The Neumann gap of a polyomino of 26 squares

· · A · · B C · · · ·
· · D · E F · · · · ·
· G H I J K L · · · ·
M N O P · Q R S T U V
· W X · · · · Y · · ·
· · Z · · · · · · · ·

With ∂ψ/∂n = 0 on the boundary of these 26 unit squares, the continuum −∇² has λ₁ = 0. Bound λ₂. Where does the comparison with a graph lose?

Bounds are rounded outwards (lower ones down, upper ones up). Widths come from the printed bounds.

Let m be the mean of ψ on a square. Over adjacent pairs, Σ(m − m′)² ≤ ∫|∇ψ|², and the variance within the squares is at most ∫|∇ψ|²/π². Adding the variances between and within them gives 1/λ₂ ≤ 1/a + 1/π², where a is the gap of the squares' graph Laplacian.

Dropping FK, NO, OP, QR and WX leaves a tree. Join every pair of squares by its path. By Cauchy–Schwarz, 26/a is at most the largest total length of the paths through one link.

link | smaller side | sizes | each side's summed distances to it | total length
IJ | ADGHIMNOPWXZ | 12, 14 | 29, 45 | 12×14 + 14×29 + 12×45 = 1114
JK | KLQRSTUVY | 9, 17 | 26, 51 | 9×17 + 17×26 + 9×51 = 1054
HI | ADGHMNOWXZ | 10, 16 | 18, 60 | 10×16 + 16×18 + 10×60 = 1048
KL | LRSTUVY | 7, 19 | 18, 69 | 7×19 + 19×18 + 7×69 = 958
LR | RSTUVY | 6, 20 | 12, 88 | 6×20 + 20×12 + 6×88 = 888
RS | STUVY | 5, 21 | 7, 108 | 5×21 + 21×7 + 5×108 = 792
GH | GMNW | 4, 22 | 5, 85 | 4×22 + 22×5 + 4×85 = 538
ST | TUV | 3, 23 | 3, 130 | 3×23 + 23×3 + 3×130 = 528
EJ | BCEF | 4, 22 | 6, 76 | 4×22 + 22×6 + 4×76 = 524
GN | MNW | 3, 23 | 2, 107 | 3×23 + 23×2 + 3×107 = 436
EF | BCF | 3, 23 | 3, 98 | 3×23 + 23×3 + 3×98 = 432
HO | OXZ | 3, 23 | 3, 88 | 3×23 + 23×3 + 3×88 = 402
TU | UV | 2, 24 | 1, 153 | 2×24 + 24×1 + 2×153 = 378
BF | BC | 2, 24 | 1, 121 | 2×24 + 24×1 + 2×121 = 314
OX | XZ | 2, 24 | 1, 111 | 2×24 + 24×1 + 2×111 = 294
DH | AD | 2, 24 | 1, 91 | 2×24 + 24×1 + 2×91 = 254
UV | V | 1, 25 | 0, 177 | 25 + 177 = 202
BC | C | 1, 25 | 0, 145 | 25 + 145 = 170
SY | Y | 1, 25 | 0, 135 | 25 + 135 = 160
XZ | Z | 1, 25 | 0, 135 | 25 + 135 = 160
MN | M | 1, 25 | 0, 131 | 25 + 131 = 156
NW | W | 1, 25 | 0, 131 | 25 + 131 = 156
AD | A | 1, 25 | 0, 115 | 25 + 115 = 140
KQ | Q | 1, 25 | 0, 93 | 25 + 93 = 118
IP | P | 1, 25 | 0, 87 | 25 + 87 = 112

So a ≥ 13/557 and λ₂ ≥ 0.0232. The full Laplacian has the diagonal (1, 2, 1, 2, 2, 3, 2, 4, 3, 3, 4, 2, 1, 4, 4, 2, 2, 3, 3, 2, 2, 1, 2, 3, 1, 1). With 0.0496 taken off it, the pivots are 0.950, 1.95, 0.438, 0.898, 1.95, 1.32, 1.95, 2.32, 2.52, 1.84, 2.15, 1.49, 0.950, 2.25, 2.70, 0.784, 1.27, 0.817, 1.73, 1.37, 1.22, 0.131, 1.05, −0.738, 1.66, 0.0013. Only X's is negative, so a > 0.0496 and λ₂ ≥ 0.0493. From above, try a bilinear ψ with these corner values:

  ·   · −12 −12   ·   3   3   3   ·   ·   ·   ·
  ·   · −11 −11   1   3   3   3   ·   ·   ·   ·
  · −12 −11  −9  −2   2   6   8   ·   ·   ·   ·
−13 −12 −11  −9  −5   4   8  11  17  20  22  23
−13 −13 −12 −10  −9   7   8  13  16  20  22  23
  · −13 −13 −13   ·   ·   ·  15  15   ·   ·   ·
  ·   · −13 −13   ·   ·   ·   ·   ·   ·   ·   ·

Summed from A to Z, ∫|∇ψ|² = (6 + 0 + 0 + 16 + 82 + 46 + 6 + 24 + 204 + 280 + 120 + 76 + 4 + 12 + 30 + 84 + 60 + 106 + 132 + 76 + 24 + 6 + 4 + 34 + 24 + 0)/6 = 728/3, ∫ψ² = (4764 + 324 + 324 + 3976 + 76 + 460 + 4764 + 3612 + 1506 + 136 + 960 + 2488 + 5854 + 5190 + 3984 + 2490 + 1668 + 3652 + 7374 + 12028 + 15888 + 18228 + 5854 + 5200 + 7842 + 6084)/36 = 62363/18 and ∫ψ = 0. Without its mean, ψ gives λ₂ ≤ 0.0701. On triangles of diameter h, Crouzeix–Raviart elements with Liu's correction, and conforming linear ones, give these lower and upper bounds:

h | edges | lower | upper | width/upper | time
1 | 178 | 0.0540 | 0.0705 | 23% | 10 ms
1/2 | 668 | 0.0584 | 0.0650 | 10% | 20 ms
1/4 | 2584 | 0.0602 | 0.0629 | 4.3% | 60 ms
1/8 | 10160 | 0.0610 | 0.0621 | 1.8% | 0.4 s (also bounding λ₃ to λ₆)

Test each step on an accurate normalized trial state, of energy 0.06156 (uncertified). Its Σ(m − m′)² is 0.0502, which is 82% of that energy. Its means carry 99.5% of the norm, and their Rayleigh quotient on the graph is 0.0505, against a ≈ 0.0497. The largest jumps in m are 0.11 at IJ, 0.083 at JK, 0.072 at RS and 0.066 at HI.